Sums of squares for a spin-½ chain with XXZ, ZXX, X and Z terms

Each site n ∈ ℤ has a spin ½, with Pauli matrices Xₙ, Yₙ, Zₙ, and

H = Σₙ [XₙXₙ₊₁Zₙ₊₂ + ZₙXₙ₊₁Xₙ₊₂ + 0.5 Xₙ + 0.25 Zₙ].

Bound the ground-state energy per site, e, by writing H as a constant plus squares.

Bounds are rounded outwards (lower ones down, upper ones up). Gaps come from the printed numbers.

Term by term, e ≥ −2.75. Anticommuting terms do better, with a term shared among its translates where that helps: (0.5X₁ + 0.25Z₁)² = 0.3125, ((1/3)X₁X₂Z₃ + (1/3)X₂X₃Z₄ + (1/3)X₃X₄Z₅)² = 1/3 and ((1/3)Z₁X₂X₃ + (1/3)Z₂X₃X₄ + (1/3)Z₃X₄X₅)² = 1/3, so e ≥ −√0.3125 − √(1/3) − √(1/3) ≥ −1.714.

A square A†A has a nonnegative mean, and a Pauli string's lies in [−1, 1]. Write ≃ for equality once summed over translates.
A = 4 + 4X₃ + Z₃ + X₂X₃ + X₁X₂Z₃ + Z₃X₄X₅ has A†A = 36 + 8X₂ + 32X₃ + 8Z₃ + 2X₁X₂ + 8X₂X₃ + 2X₄X₅ + 8X₁X₂Z₃ + 8Z₃X₄X₅ + 2X₁X₂X₄X₅ ≃ 36 + 40X₁ + 8Z₁ + 12X₁X₂ + 8X₁X₂Z₃ + 8Z₁X₂X₃ + 2X₁X₂X₄X₅.
B = 9 + 2Z₃ + 6X₁X₂Z₃ + 5X₂X₃Z₄ − Z₂X₃X₄ + 6X₃X₄Z₅ − 2Z₃X₄X₅ has B†B = 187 + 36Z₃ + 24X₁X₂ − 8X₄X₅ − 10Y₂Y₄ − 24Y₃Y₅ − 12Z₂Z₅ + 108X₁X₂Z₃ + 90X₂X₃Z₄ − 18Z₂X₃X₄ + 108X₃X₄Z₅ − 36Z₃X₄X₅ − 12X₁Y₂Y₃X₄ − 20X₂Y₃Y₄X₅ − 24X₁X₂X₄X₅ ≃ 187 + 36Z₁ + 16X₁X₂ − 34Y₁Y₃ − 12Z₁Z₄ + 306X₁X₂Z₃ − 54Z₁X₂X₃ − 32X₁Y₂Y₃X₄ − 24X₁X₂X₄X₅.
C = 9 + 2Z₃ − 3X₂X₃ + X₁X₂Z₃ + 3Z₁X₂X₃ + X₂X₃Z₄ + 5Z₂X₃X₄ + 3Z₃X₄X₅ has C†C = 139 − 18Z₁ + 36Z₃ − 6Z₄ + 4X₁X₂ − 54X₂X₃ + 12X₄X₅ + 6Y₁Y₃ + 10Y₂Y₄ + 6Z₁Z₄ + 18X₁X₂Z₃ + 54Z₁X₂X₃ + 18X₂X₃Z₄ + 90Z₂X₃X₄ + 54Z₃X₄X₅ + 10X₁Y₂Y₃X₄ + 6X₂Y₃Y₄X₅ + 6X₁X₂X₄X₅ ≃ 139 + 12Z₁ − 38X₁X₂ + 16Y₁Y₃ + 6Z₁Z₄ + 36X₁X₂Z₃ + 198Z₁X₂X₃ + 16X₁Y₂Y₃X₄ + 6X₁X₂X₄X₅.
The summand of H is then ≃ 0.0125 A†A + 0.00233 B†B + 0.0052 C†C − 1.60851 + 0.00372 Z₁ + 0.01032 X₁X₂ − 0.00398 Y₁Y₃ − 0.00324 Z₁Z₄ − 0.00018 X₁X₂Z₃ − 0.00378 Z₁X₂X₃ − 0.00864 X₁Y₂Y₃X₄ − 0.00028 X₁X₂X₄X₅, so e ≥ −1.64265, after subtracting the sizes of the leftover strings.

Matrix-product states of bond dimension χ give e ≤ −1.414 (χ = 2), −1.464 (χ = 4) and −1.465 (χ = 8 to 32). From its unrounded means, the best has ⟨A†A⟩ = 0.91, ⟨B†B⟩ = 34 and ⟨C†C⟩ = 9.6. With their weights these contribute 0.011 + 0.079 + 0.050 = 0.140 to its excess of about 0.178 over −1.64265, and the leftover strings the rest. The best product state found has −1.323, which puts the correlation energy at about 0.142. Gaps to −1.465 below are fractions of that.

A semidefinite program finds the best squares built from all strings, of limited length, in a window of sites, with leftover terms of H bounded by their size:

most factors | most sites spanned | window | strings | e ≥ | gap | time
1 | 1 | 4 | 13 | −2.560 | 771% | 0.03 s
1 | 1 | 12 | 37 | −2.560 | 771% | 0.04 s
2 | 2 | 4 | 40 | −1.653 | 132% | 0.05 s
2 | 2 | 10 | 112 | −1.622 | 111% | 0.5 s
2 | 3 | 6 | 100 | −1.501 | 25% | 0.3 s
3 | 3 | 4 | 112 | −1.649 | 130% | 0.1 s
3 | 3 | 6 | 208 | −1.481 | 11% | 3 s
2 | 3 | 10 | 184 | −1.489 | 17% | 3 s

So −1.481 ≤ e ≤ −1.465. The lower bound comes from the row (3, 3, 6), by a separate certificate that is not printed. The row (2, 3, 6) falls from −1.501 to −1.549 when the squares may not use Xₙ anywhere, −1.518 without XₙZₙ₊₁, −1.518 without ZₙXₙ₊₁, −1.514 without ZₙXₙ₊₂, −1.514 without XₙZₙ₊₂, −1.507 without YₙXₙ₊₁, −1.507 without XₙYₙ₊₁ and −1.507 without XₙXₙ₊₁. Other strings, which it uses no more than these, were not tested.

uncertified mean | best row's optimum | trial state
XₙXₙ₊₁Zₙ₊₂ | −0.498 | −0.480
ZₙXₙ₊₁Xₙ₊₂ | −0.498 | −0.480
Xₙ | −0.743 | −0.770
Zₙ | −0.454 | −0.484
XₙXₙ₊₁ | 0.506 | 0.550
YₙYₙ₊₂ | 0.208 | 0.187
ZₙZₙ₊₃ | 0.313 | 0.289
XₙYₙ₊₁Yₙ₊₂Xₙ₊₃ | 0.199 | 0.182
XₙXₙ₊₁Xₙ₊₃Xₙ₊₄ | 0.358 | 0.332